A band-filling lower bound for the Hubbard model on the two-leg ladder at n = 7/8

Spin-½ electrons move on an infinite one-dimensional lattice with sites A and B in each cell. Each cell's bonds, with the far end's cell offset in brackets, are of two types:
  α (legs): A–A(1), B–B(1), with t = 1
  β (rungs): A–B, with t = 0.7
Each site has three bonds.

  H = −Σ_bonds t T_ij + Σ_sites U d_i,

with T_ij = Σ_σ (c†_iσ c_jσ + h.c.), n_i = n_i↑ + n_i↓ and d_i = n_i↑ n_i↓. Here U = 12. There are n = 7/8 electrons per site, or 7/4 per cell, and e is the ground-state energy per site. How well does Pauli's principle for the Hubbard operators bound e?

Bounds are rounded outwards (lower ones down, upper ones up). Gaps and percentages come from the printed numbers.

All sites are equivalent, so a ground state averaged over lattice symmetries and spin rotations has ⟨n_iσ⟩ = 7/16. Split c_σ into ξ_σ = c_σ(1 − n_−σ) and η_σ = c_σ n_−σ. Their mean anticommutators are 9/16 and 7/16, with no cross term. On a site Σ_σ η†η = 2d and ξ†η = 0, so for any μ and λ, H − μN is a quadratic form in (ξ, η). Each level ε of the hopping matrix gives it the block [[ε − μ, ε − λ], [ε − λ, ε − μ + 6]]. Since 0 ≤ A†A ≤ {A, A†} for any sum A of these operators, the matching block of occupations lies between 0 and diag(9/16, 7/16). Its least energy f is the sum of the negative eigenvalues of that diagonal matrix times the form's block. They solve E² − τE + D = 0, with τ the product's trace and D its determinant. With both spins,
  e ≥ 0.875μ + 2 avg f(ε),
where avg is the mean over the levels.

At wave number k the levels solve ε² + (4 cos k)ε + 1.51 + 2 cos 2k = 0. Let w sum the products of t over the walks of j steps from A to each site. By j:
    1: 1 on A(−1), A(1); 0.7 on B. Σw² = 2.49.
    2: 2.49 on A; 1.4 on B(−1), B(1); 1 on A(−2), A(2). Σw² = 12.1201.
    3: 4.543 on B; 4.47 on A(−1), A(1); 2.1 on B(−2), B(2); 1 on A(−3), A(3). Σw² = 71.420649.
    4: 12.1201 on A; 9.772 on B(−1), B(1); 6.94 on A(−2), A(2); 2.8 on B(−3), B(3); 1 on A(−4), A(4). Σw² ≈ 451.89.
The moment M_j = avg ε^j is (−1)^j w at the start, and M_2j = Σw². So M_2 = 2.49, M_4 = 12.1201, M_6 = 71.420649 and M_8 ≈ 451.89, and odd ones vanish. Numbers marked ≈ are rounded from exact fractions, which the later steps use.

A site's |t| add up to 2.7, so x = ε/2.7 lies in [−1, 1], and any polynomial p(x) ≤ f there gives a bound. It suffices that p ≤ 0, p ≤ τ and p² − τp + D ≥ 0, which exact root isolation confirms. The mean of x^j is M_j/2.7^j, shown rounded where it is long.
  μ = 0.9, λ = −0.7: τ = ε + 1.725, D = (441/640)ε − 8001/6400, p = −0.637x² + 1.184x − 0.551, and 0.7875 + 2(−0.551 − 0.637 × 83/243) gives e ≥ −0.7497.
  μ = 0.9, λ = −0.5: τ = ε + 1.725, D = 0.7875ε − 7623/6400, p = 0.024x⁴ − 0.106x³ − 0.699x² + 1.275x − 0.529, and 0.7875 + 2(−0.529 − 0.699 × 83/243 + 0.024 × 0.22806) gives e ≥ −0.7371.
  μ = 0.9, λ = −0.5: τ = ε + 1.725, D = 0.7875ε − 7623/6400, p = 0.174x⁶ + 0.064x⁵ − 0.206x⁴ − 0.174x³ − 0.623x² + 1.296x − 0.532, and 0.7875 + 2(−0.532 − 0.623 × 83/243 − 0.206 × 0.22806 + 0.174 × 0.18435) gives e ≥ −0.7319.
For the last, with each entry rounded from its exact value:
ε | τ | D | roots | f | p
−2.7 | −0.975 | −3.317 | −2.373, 1.398 | −2.373 | −2.373
−2.025 | −0.300 | −2.786 | −1.826, 1.526 | −1.826 | −1.830
−1.35 | 0.375 | −2.254 | −1.326, 1.701 | −1.326 | −1.326
−0.675 | 1.050 | −1.723 | −0.889, 1.939 | −0.889 | −0.893
0 | 1.725 | −1.191 | −0.529, 2.254 | −0.529 | −0.532
0.675 | 2.400 | −0.660 | −0.249, 2.649 | −0.249 | −0.250
1.35 | 3.075 | −0.128 | −0.041, 3.116 | −0.041 | −0.070
2.025 | 3.750 | 0.404 | 0.111, 3.639 | 0 | −0.003
2.7 | 4.425 | 0.935 | 0.223, 4.202 | 0 | −0.001

Upper bounds come from trial states. Uncorrelated sites, filled at random so as to minimize just the on-site terms, have energy 0. A Hartree–Fock state in a quadrupled cell (local spins up to 0.48, a net spin of 0.09 per site, densities that differ by up to 0.47 on equivalent sites) gives e ≤ −0.3487. Matrix-product states of bond dimension 16, 40 and 100 give e ≤ −0.4476, −0.4753 and −0.4835. A gap is the distance from a lower bound to −0.4835, relative to the energy 0.4835 gained over the uncorrelated sites.

Higher degrees use longer walks:
highest degree allowed | μ | λ | lower bound | gap | seconds
2 | 0.9 | −0.7 | −0.7497 | 55% | 0.1
4 | 0.9 | −0.5 | −0.7371 | 52% | <0.1
6 | 0.9 | −0.5 | −0.7319 | 51% | 0.1
8 | 0.9 | −0.54 | −0.7265 | 50% | 0.1
12 | 0.82 | −0.54 | −0.7227 | 49% | 0.2
16 | 0.82 | −0.53 | −0.7208 | 49% | 0.3
24 | 0.8 | −0.53 | −0.7195 | 49% | 0.4

Bounding the two parts of H separately gives −1.3350 for the free band (at degree 24) and 0 for the on-site term, a gap of 176%. The table's last row closes 72% of that. With λ = μ, so that no multiple of ξ†η = 0 is added to H − μ Σ c†c, degree 24 gives −0.9294 in place of −0.7195.

Anderson's bound instead spreads one cell of H − μN over equivalent terms of an operator h on the sites A0 B0 A1 B1 A2 B2, numbered from 1, and takes its lowest level over all particle numbers. Sites are named by position, so B1 is site B of cell 1. The best weights, at μ = 1.86, round to
  h = −2(T_13 + T_24 + T_35 + T_46)/4 − 0.28(T_12 + T_56)/2 − 0.42 T_34 + 11.78(d_1 + d_2 + d_5 + d_6)/4 + 12.22(d_3 + d_4)/2 − 1.81(n_1 + n_2 + n_5 + n_6)/4 − 1.91(n_3 + n_4)/2.
With 0, 1, 2, … electrons the lowest levels are about 0.00, −1.79, −3.14, −3.76, −4.26, −4.461, −4.460, −2.20, 0.25, 2.93, 5.77, 10.82, 16.56. The proved minimum gives e ≥ [−4.4612 + 1.86 × 1.75]/2 = −0.6031. A separate certificate, not shown, has less rounded coefficients, and its own minimum over all particle numbers gives −0.6030.
Below, U varies, and new upper bounds are from mean-field states.
U | separate parts | degree 24 | cluster | upper bound
3 | −1.3350 | −0.9911 | −1.0699 | −0.7594
6 | −1.3350 | −0.8456 | −0.8202 | −0.4954
12 | −1.3350 | −0.7195 | −0.6030 | −0.4835
24 | −1.3350 | −0.6348 | −0.4643 | −0.3125
48 | −1.3350 | −0.5865 | −0.3884 | −0.3125
The cluster beats the degree-24 bound at U = 6, 12, 24 and 48.

Result: −0.6030 ≤ e ≤ −0.4835, a gap of 25%. The lower bound comes from the separate certificate for the cluster. The best mean-field energy found, −0.3487, is too high by 0.1348 to 0.2543.